Quantum Max Cut on a graph with 13 vertices and 22 edges

On 13 qubits, hᵢⱼ = (1 − SWAPᵢⱼ)/2 projects on a singlet. Bound the top eigenvalue λ of Σ hᵢⱼ over the 22 edges 1–2, 1–3, 1–9, 2–3, 2–4, 3–4, 3–11, 4–5, 4–7, 5–6, 5–7, 6–7, 6–12, 7–8, 8–9, 8–10, 8–13, 9–10, 10–11, 11–12, 11–13, 12–13.

Bounds are rounded outwards (lower ones down, upper ones up). Percentages come from the printed bounds, and the share of λ that the matching achieves is rounded down.

Any state's score bounds λ from below. A maximum cut, {1,4,6,8,11} | {2,3,5,7,9,10,12,13}, misses 2–3, 5–7, 9–10, 12–13, and scores 18/2 as a product state. Singlets on the matching 2–4, 3–11, 5–7, 6–12, 8–13, 9–10 leave 1/4 on the other edges, and score 6 + 16/4 = 10.

From above, a star of d edges has Σh ≤ (d+1)/2, so the positive parts of 2⟨h⟩ − 1 form a fractional matching. Its dual, yᵢ + yⱼ ≥ 1 with y = 1/2 on every vertex, gives λ ≤ (22 + 6.5)/2 = 14.25.

Squares of Hermitian operators are nonnegative, and expand by h² = h and {hᵢⱼ, hᵢₖ} = (hᵢⱼ + hᵢₖ − hⱼₖ)/2. Images are under (1 6)(2 5)(3 7)(8 11)(9 12)(10 13).
  (2 − (h₁,₂ + h₁,₃ + h₁,₉))² = 4 − 2(h₁,₂ + h₁,₃ + h₁,₉) − 0.5(h₂,₃ + h₂,₉ + h₃,₉), weight 48, 2 images
  (5 − 2(h₂,₄ + h₃,₄ + h₄,₅ + h₄,₇))² = 25 − 10(h₂,₄ + h₃,₄ + h₄,₅ + h₄,₇) − 2(h₂,₃ + h₂,₅ + h₂,₇ + h₃,₅ + h₃,₇ + h₅,₇), weight 3
  (3 − 2(h₃,₁₁ + h₁₀,₁₁))² = 9 − 6(h₃,₁₁ + h₁₀,₁₁) − 2h₃,₁₀, weight 16, 2 images
  (3 − 2(h₂,₃ + h₂,₄ + h₃,₄))² = 9 − 6(h₂,₃ + h₂,₄ + h₃,₄), weight 11, 2 images
  (3 − 2(h₈,₉ + h₈,₁₀ + h₉,₁₀))² = 9 − 6(h₈,₉ + h₈,₁₀ + h₉,₁₀), weight 16, 2 images
The weighted sum is ≥ 0, with constant 2×48×4 + 3×25 + 2×16×9 + 2×11×9 + 2×16×9 = 1233. Dropping non-edges, each coefficient of −h should reach 96:
  1–2, 5–6: 48×2 = 96
  1–3, 6–7: 48×2 = 96
  1–9, 6–12: 48×2 = 96
  2–3, 5–7: 48×0.5 + 3×2 + 11×6 = 96
  2–4, 4–5: 3×10 + 11×6 = 96
  3–4, 4–7: 3×10 + 11×6 = 96
  3–11, 7–8: 16×6 = 96
  8–9, 11–12: 16×6 = 96
  8–10, 11–13: 16×6 = 96
  8–13, 10–11: 16×6 = 96
  9–10, 12–13: 16×6 = 96
So λ ≤ 1233/96 < 12.8438.

Diagonalization certifies 11.4787 ≤ λ ≤ 11.4788. Measured from the lower end, the stars are 24% off and these squares 12%. At level k of a hierarchy, a semidefinite program finds the best sum of squares of degree-k polynomials in Paulis or swaps:
  Pauli level 1 (42 moments): λ ≤ 16.2228, 41% off
  swap level 1 (1137 moments, 0.8 s): λ ≤ 12.0658, 5.1% off
  Pauli level 2 (1137 moments, 2 s): λ ≤ 11.7889, 2.7% off

Uncertified ⟨h⟩ at swap level 1 (in brackets, the top eigenstate), for one edge of each symmetry class: 0.63 (0.65) on 1–2, 0.47 (0.44) on 1–3, 0.71 (0.71) on 1–9, 0.36 (0.27) on 2–3, 0.56 (0.51) on 2–4, 0.54 (0.57) on 3–4, 0.66 (0.62) on 3–11, 0.40 (0.31) on 8–9, 0.45 (0.56) on 8–10, 0.66 (0.64) on 8–13, 0.61 (0.46) on 9–10. The relaxation puts 24.227 on the 78 pairs within {1…13}, where a total spin ≥ 1/2 allows (13 − 1)(13 + 3)/8 = 24. That constraint alone gives 12.0525, closing 2% of the gap.

By the printed squares alone, the matching achieves 10/12.8438 ≥ 77.8% of λ.